The magnetization curve of the spin-1 Heisenberg comb with two-spin teeth

Each cell n ∈ ℤ has spins aₙ, bₙ and cₙ of length 1 (ħ = 1), and

H = H₀ − h Sᶻ_total, with H₀ = Σₙ [aₙ·aₙ₊₁ + aₙ·bₙ + 2 bₙ·cₙ].

Bound M, the ground state's Sᶻ per cell, for h ≥ 0.

Bounds on energies, M and h are rounded outwards (lower ones down, upper ones up). Widths come from the printed bounds.

Let e(h) be the ground-state energy per cell. At h = 3.5, the translates of

K = a₁·a₂ + a₁·b₁ + 2 b₁·c₁ − 2.25 aᶻ₁ − 1.25 aᶻ₂ − 3.5 bᶻ₁ − 3.5 cᶻ₁

add up to H. The lowest sectors of K begin at −7.125 for total Sᶻ = 0 (19 states), −8.194 for 1 (16), −8.59604 for 2 (10) and −8.079 for 3 (4). So e(3.5) ≥ −8.597.

Below, L ≤ e comes in the same way from clusters of up to seven spins, with optimized weights. These are separate certificates, which are not printed, and L(3.5) = −8.347 improves on the bound from K. A matrix-product state with ⟨H₀⟩ ≤ ε and magnetization m (both rounded safely) gives e ≤ U = ε − hm, rounded up. Reversing all spins shows that M ≥ 0 for h > 0. A ground state at h is a trial state at h′, so (h′ − h)M ≤ U(h) − L(h′), and the best h′ on each side gives the last column. A cluster certificate proves M = 3 for h > 5.646.

h | ε | m | U | L | proved M
0 | −5.8398 | 0 | −5.8398 | −5.976 | within ±0.30
0.5 | −5.7971 | 0.1282 | −5.8612 | −6.015 | 0 to 0.48
1 | −5.6437 | 0.3311 | −5.9748 | −6.139 | 0 to 0.69
1.5 | −5.3764 | 0.5454 | −6.1945 | −6.335 | 0.17 to 0.89
2 | −5.0155 | 0.7511 | −6.5177 | −6.664 | 0.37 to 1.13
2.5 | −4.4537 | 1.0004 | −6.9547 | −7.078 | 0.61 to 1.40
3 | −3.6485 | 1.2924 | −7.5257 | −7.66 | 0.89 to 1.65
3.5 | −2.7645 | 1.5651 | −8.2423 | −8.347 | 1.16 to 1.90
4 | −1.853 | 1.808 | −9.085 | −9.192 | 1.47 to 2.10
4.5 | −0.9647 | 2.0197 | −10.0533 | −10.135 | 1.72 to 2.39
5 | 1.253 | 2.4867 | −11.1805 | −11.248 | 2.09 to 2.76
5.5 | 3.0678 | 2.8333 | −12.5153 | −12.556 | 2.53 to 2.97
6 | 4 | 3 | −14 | −14 | 3

The trial magnetization rises at every step of this grid until it saturates.

At h = 3, the rows 2.5 and 3.5 give (−7.078 + 7.5257)/0.5 ≤ M ≤ (−7.5257 + 8.347)/0.5. That interval depends on the cluster (a run of sites in the order a₁, b₁, c₁, a₂, …) as follows. The row a₁…a₂ beats the −8.597 of K on the same cluster, because K has simple weights in place of the optimal ones.

best of up to three clusters of each length, by the sum of both L | L(2.5) | L(3.5) | M(3) | width, as a part of saturation | time
a₁…a₂ | −7.336 | −8.59 | 0.37 to 2.13 | 59% | 0.05 s
a₁…b₂ | −7.251 | −8.495 | 0.54 to 1.94 | 47% | 0.2 s
a₁…c₂ | −7.234 | −8.49 | 0.58 to 1.93 | 45% | 0.1 s
first table (up to 7 spins) | −7.078 | −8.347 | 0.89 to 1.65 | 25% | 0.8 s

The rounded table can't prove an exactly flat plateau, but it limits how wide one can be. A state of magnetization M has ⟨H₀⟩ ≥ L + hM for every row of the first table. To be a ground state it must lie at or below every trial energy, which is possible only between the fields listed here for chosen values of M.

M | ⟨H₀⟩ ≥ | lowest h | highest h
0 | −5.976 | 0 | (−5.6437 + 5.976)/0.3311 ≤ 1.01
1 | −4.578 | (−4.578 + 5.0155)/(1 − 0.7511) ≥ 1.75 | (−3.6485 + 4.578)/(1.2924 − 1) ≤ 3.18
2 | −1.135 | (−1.135 + 2.7645)/(2 − 1.5651) ≥ 3.74 | (1.253 + 1.135)/(2.4867 − 2) ≤ 4.91